Bottom of the lowest band, from local energies, in a base-centred monoclinic lattice with space group Cm

A particle in the infinite continuum has H = −∇² + V, where

V = 0.2 C₁ − 0.3 C₂ − 0.2 C₃
C₁ = cos z
C₂ = sin x cos y
C₃ = cos(x − z) cos y

The coordinates are the phases bᵢ·r of the conventional cell's reciprocal basis, so ∇² = ∂x² + 0.5∂x∂z + 1.25∂y² + 1.5∂z², with energies in units of ħ²b₁²/2m. Reciprocal vectors G = (h, j, l) have integer entries with h + j even, and |G|² = h² + 0.5hl + 1.25j² + 1.5l². Bound the least energy E₀, which is measured from V's mean.

Bounds are rounded outwards (lower ones down, upper ones up). Percentages come from the printed numbers.

Term by term V ≥ −(0.2×1 + 0.3×1 + 0.2×1) = −0.7, and subdividing the cell proves V ≥ v = −0.61. To improve on E₀ ≥ −0.61, write H = (∇ + ∇S)†·(∇ + ∇S) + ε, with S real and periodic. Here ε = V + ∇²S − |∇S|² is the local energy of exp(−S). The first term is nonnegative and annihilates exp(−S), so min ε ≤ E₀ ≤ max ε (Barta).

Build S from C₁, C₂ and C₃. Each symmetrized wave C below has −∇²C = tC, so its coefficient in ∇Cᵢ·∇Cⱼ is that in CᵢCⱼ times (tᵢ + tⱼ − t)/2.

wave | t | size at most
C₁ | 1.5 | 1
C₂ | 2.25 | 1
C₃ | 3.25 | 1
C₄ = sin z | 1.5 | 1
C₅ = cos x cos y | 2.25 | 1
C₆ = sin(x − z) cos y | 3.25 | 1
C₇ = cos 2x | 4 | 1
C₈ = sin(x + z) cos y | 4.25 | 1
C₉ = sin(2x − z) | 4.5 | 1
C₁₀ = cos 2y | 5 | 1
C₁₁ = cos 2z | 6 | 1
C₁₂ = cos 2y sin z | 6.5 | 1
C₁₃ = cos(x − 2z) cos y | 7.25 | 1
C₁₄ = cos(2x − 2z) | 8 | 1
C₁₅ = cos 2x cos 2y | 9 | 1
C₁₆ = sin(2x − z) cos 2y | 9.5 | 1
C₁₇ = cos(2x − 2z) cos 2y | 13 | 1

C₁² = 1/2 + (1/2) C₁₁, so |∇C₁|² = 3/4 − (3/4) C₁₁
C₁C₂ = (1/2) C₆ + (1/2) C₈, so ∇C₁·∇C₂ = (1/8) C₆ − (1/8) C₈
C₁C₃ = (1/2) C₅ + (1/2) C₁₃, so ∇C₁·∇C₃ = (5/8) C₅ − (5/8) C₁₃
C₂² = 1/4 − (1/4) C₇ + (1/4) C₁₀ − (1/4) C₁₅, so |∇C₂|² = 9/16 − (1/16) C₇ − (1/16) C₁₀ + (9/16) C₁₅
C₂C₃ = (1/4) C₄ + (1/4) C₉ + (1/4) C₁₂ + (1/4) C₁₆, so ∇C₂·∇C₃ = (1/2) C₄ + (1/8) C₉ − (1/8) C₁₂ − (1/2) C₁₆
C₃² = 1/4 + (1/4) C₁₀ + (1/4) C₁₄ + (1/4) C₁₇, so |∇C₃|² = 13/16 + (3/16) C₁₀ − (3/16) C₁₄ − (13/16) C₁₇

For S = s₁C₁ + s₂C₂ + s₃C₃, ε has mean −0.75 s₁² − 0.5625 s₂² − 0.8125 s₃², and its terms include C₁ times 0.2 − 1.5 s₁, C₂ times −0.3 − 2.25 s₂ and C₃ times −0.2 − 3.25 s₃.

The coefficients 2/15, −2/15 and −4/65 would make ∇²S cancel V. Tuned for a term-by-term estimate, S = 0.13 C₁ − 0.13 C₂ − 0.061 C₃ gives
ε = −0.0252045625 + 0.005 C₁ − 0.0075 C₂ − 0.00175 C₃ − 0.00793 C₄ + 0.0099125 C₅ + 0.004225 C₆ + 0.00105625 C₇ − 0.004225 C₈ − 0.0019825 C₉ + 0.0003585625 C₁₀ + 0.012675 C₁₁ + 0.0019825 C₁₂ − 0.0099125 C₁₃ + 0.0006976875 C₁₄ − 0.00950625 C₁₅ + 0.00793 C₁₆ + 0.0030233125 C₁₇.
The waves add up to at most 0.08967 in size, so E₀ ≥ −0.1149.

Tuned for the true minimum, S = 0.12 C₁ − 0.13 C₂ − 0.062 C₃ gives
ε = −0.0234295 + 0.02 C₁ − 0.0075 C₂ + 0.0015 C₃ − 0.00806 C₄ + 0.0093 C₅ + 0.0039 C₆ + 0.00105625 C₇ − 0.0039 C₈ − 0.002015 C₉ + 0.0003355 C₁₀ + 0.0108 C₁₁ + 0.002015 C₁₂ − 0.0093 C₁₃ + 0.00072075 C₁₄ − 0.00950625 C₁₅ + 0.00806 C₁₆ + 0.00312325 C₁₇.
At (0, π, π/2), ε ≈ −0.0691, and subdivision proves −0.0709 ≤ ε ≤ 0.026 everywhere.

Since min ε is concave in S, it can be maximized numerically, and then proved by subdivision. The listed waves join S in order of their terms' sizes in the last ε above. The shortfall is measured from the upper end of −0.026352 ≤ E₀ ≤ −0.026351, which Ritz's method and a Schur complement give in 558 fully symmetric functions (the ground state is positive, so it has that symmetry).

waves in S | rounded coefficients of C₁, C₂, C₃ | E₀ ≥ | relative shortfall | time
C₁, C₂ and C₃ | 0.12, −0.12, −0.062 | −0.0697 | 165% | 59 ms
+ C₁₁, C₁₅ | 0.13, −0.13, −0.061 | −0.0476 | 81% | 0.1 s
+ C₄, C₅, C₁₃ | 0.13, −0.13, −0.061 | −0.0395 | 50% | 0.2 s
+ C₆, C₈, C₉, C₁₆, C₁₇ | 0.13, −0.13, −0.061 | −0.0309 | 17% | 0.5 s
+ C₇, C₁₀, C₁₂, C₁₄ | 0.13, −0.13, −0.061 | −0.0289 | 9.7% | 0.8 s
+ 17 more from the previous row's ε | 0.13, −0.13, −0.061 | −0.0279 | 5.9% | 2.3 s

Second-order perturbation theory gives −0.2²×(1/2)/1.5 − 0.3²×(1/4)/2.25 − 0.2²×(1/4)/3.25 ≈ −0.02641, which is provably too low, by about 0.22% of |E₀|.

Scale V by λ, and compare the first row's bound and relative shortfall with those of the Schur complement on the 7 functions of least t, which lowers λV among the rest to a floor proved afresh for each λ. Barta's bounds use the unrounded coefficients.

λ | E₀ at most | floor of λV | rounded coefficients in S | Barta | Schur
0.25 | −0.001650413 | −0.153 | 0.033, −0.033, −0.016 | −0.00469 (184%) | −0.001650433 (0.0012%)
1 | −0.026351 | −0.61 | 0.12, −0.12, −0.062 | −0.0697 (165%) | −0.026373 (0.083%)
4 | −0.407 | −2.44 | 0.33, −0.39, −0.22 | −0.777 (91%) | −0.432 (6.1%)
16 | −4.52 | −9.76 | 0.73, −0.94, −0.58 | −5.55 (23%) | −7.37 (63%)

Barta's bound is the higher only at λ = 16.